A wire network of seven cells at flux 1/8 per square

· 1 · ·
2 3 4 5
6 · · ·
7 · · ·

Equal digits mark the unit squares of one cell, and thin wires follow the cells' outlines. With f = 1/8 flux quanta per square, bound the lowest eigenvalue λ of (−i d/ds − a)², where a is the vector potential along a wire and junctions are Kirchhoff. In a superconductor, λ sets the Little–Parks shift of Tc.

Bounds are rounded outwards (lower ones down, upper ones up). Percentages come from the printed bounds.

From the picture's lower left corner, the junctions are at A(1, 3), B(2, 3), C(3, 3), D(0, 2), E(1, 2), F(2, 2), G(3, 2), H(0, 1), I(1, 1). A ring of length P whose flux is δ from an integer costs at least (2πδ/P)². Share out each wire's kinetic energy among rings:

cells enclosed | wires | P | flux | level | share | share×level ≥
1 | AB AB′ | 4 | 1/8 | π²/256 | 1/2 | 0.0192
2 | AD AE DE | 4 | 1/8 | π²/256 | 1/3 | 0.0128
4 | BC BF CG FG | 4 | 1/8 | π²/256 | 1/6 | 0.0064
5 | CG CG′ | 4 | 1/8 | π²/256 | 1/2 | 0.0192
6 | DE DH EI HI | 4 | 1/8 | π²/256 | 1/6 | 0.0064
7 | HI HI′ | 4 | 1/8 | π²/256 | 1/2 | 0.0192
1, 3 | AB′ AE BF EF | 6 | 1/4 | π²/144 | 1/3 | 0.0228
4, 5 | BC BF CG′ FG | 6 | 1/4 | π²/144 | 1/3 | 0.0228
6, 7 | DE DH EI HI′ | 6 | 1/4 | π²/144 | 1/3 | 0.0228
2, 3, 6 | AB AD BF DH EF EI HI | 8 | 3/8 | 9π²/1024 | 1/6 | 0.0144
2, 6, 7 | AD AE DH EI HI′ | 8 | 3/8 | 9π²/1024 | 1/6 | 0.0144
3, 4, 5 | AB AE BC CG′ EF FG | 8 | 3/8 | 9π²/1024 | 1/6 | 0.0144
1, 2, 3, 4 | AB′ AD BC CG DE EF FG | 10 | 1/2 | π²/100 | 1/6 | 0.0164
2, 3, 4, 6 | AB AD BC CG DH EF EI FG HI | 10 | 1/2 | π²/100 | 1/6 | 0.0164

No wire's shares may exceed 1 in all, and each wire collects share×level from every ring through it. The phase θ is for later.

wire | cells beside it | ℓ | θ = 2πf∫x dy | share used | cost per probability
AB | 1, 3 | 1 | 0 | 1 | 0.0192 + 0.0144 + 0.0144 + 0.0164 = 0.0644
AB′ | 1 | 3 | −π/4 | 1 | 0.0192 + 0.0228 + 0.0164 = 0.0584
AD | 2 | 2 | 0 | 1 | 0.0128 + 0.0144 + 0.0144 + 0.0164 + 0.0164 = 0.0744
AE | 2, 3 | 1 | −π/4 | 1 | 0.0128 + 0.0228 + 0.0144 + 0.0144 = 0.0644
BC | 4 | 1 | 0 | 1 | 0.0064 + 0.0228 + 0.0144 + 0.0164 + 0.0164 = 0.0764
BF | 3, 4 | 1 | −π/2 | 1 | 0.0064 + 0.0228 + 0.0228 + 0.0144 = 0.0664
CG | 4, 5 | 1 | −3π/4 | 1 | 0.0064 + 0.0192 + 0.0164 + 0.0164 = 0.0584
CG′ | 5 | 3 | −π | 1 | 0.0192 + 0.0228 + 0.0144 = 0.0564
DE | 2, 6 | 1 | 0 | 1 | 0.0128 + 0.0064 + 0.0228 + 0.0164 = 0.0584
DH | 6 | 1 | 0 | 1 | 0.0064 + 0.0228 + 0.0144 + 0.0144 + 0.0164 = 0.0744
EF | 3 | 1 | 0 | 1 | 0.0228 + 0.0144 + 0.0144 + 0.0164 + 0.0164 = 0.0844
EI | 6 | 1 | −π/4 | 1 | 0.0064 + 0.0228 + 0.0144 + 0.0144 + 0.0164 = 0.0744
FG | 4 | 1 | 0 | 1 | 0.0064 + 0.0228 + 0.0144 + 0.0164 + 0.0164 = 0.0764
HI | 6, 7 | 1 | 0 | 1 | 0.0064 + 0.0192 + 0.0144 + 0.0164 = 0.0564
HI′ | 7 | 3 | π/4 | 1 | 0.0192 + 0.0228 + 0.0144 = 0.0564

The cheapest wire bounds the whole, so λ ≥ 0.0564, set by CG′, HI and HI′. From above, London's trial state has constant modulus. If its phase winds (0, 0, 0, 0, 0, 0, 0) times around the cells, its loop currents 2πj obey Kirchhoff's equations, with lengths as resistances and winding − flux as the source:

4j₁ − j₃ = −1/8
4j₂ − j₃ − j₆ = −1/8
−j₁ − j₂ + 4j₃ − j₄ = −1/8
−j₃ + 4j₄ − j₅ = −1/8
−j₄ + 4j₅ = −1/8
−j₂ + 4j₆ − j₇ = −1/8
−j₆ + 4j₇ = −1/8

Thus j ≈ (−0.0501, −0.0648, −0.0754, −0.0618, −0.0467, −0.0590, −0.0460), and Σj×(right side) ≈ 0.05048. Times 4π², over the total length 22, this gives λ ≤ 0.09059. The windings (0, 0, 1, 0, 0, 0, 0) give the next-lowest value, 0.3780.

Solving on each wire gives an exact count. The levels below k² number Σ⌊kℓ/π⌋ plus the negative pivots of the Hermitian matrix with diagonal Σ cot kℓ and off-diagonals −Σexp(iθ)/sin kℓ.

Here every kℓ is below π, so only the pivots count.

k | pivots, A to I | count
0.2997 | 8.73, 8.30, 5.89, 7.46, 8.96, 6.22, 1.32, 4.93, 0.0040 | 0
0.2998 | 8.73, 8.30, 5.88, 7.46, 8.96, 6.22, 1.32, 4.93, −0.00020 | 1

The count gives 0.089820 ≤ λ ≤ 0.089881. The rings reach 63% of that upper bound, and London's exceeds it by 0.79%.

The three methods at this and other fields:

flux f | rings' bound, best shares | λ | London's bound | windings
1/12 | 0.0259 | 0.0401 to 0.0402 | 0.0403 | (0, 0, 0, 0, 0, 0, 0)
1/8 | 0.0579 | 0.089820 to 0.089881 | 0.0906 | (0, 0, 0, 0, 0, 0, 0)
1/6 | 0.100 | 0.158 to 0.159 | 0.162 | (0, 0, 0, 0, 0, 0, 0)
1/4 | 0.181 | 0.294 to 0.295 | 0.363 | (0, 0, 0, 0, 0, 0, 0)
1/3 | 0.145 | 0.400 to 0.401 | 0.481 | (0, 0, 1, 0, 0, 0, 0)
5/12 | 0.214 | 0.467 to 0.468 | 0.553 | (0, 0, 1, 0, 0, 1, 0)
1/2 | 0.327 | 0.486 to 0.487 | 0.564 | (0, 0, 1, 0, 1, 1, 0)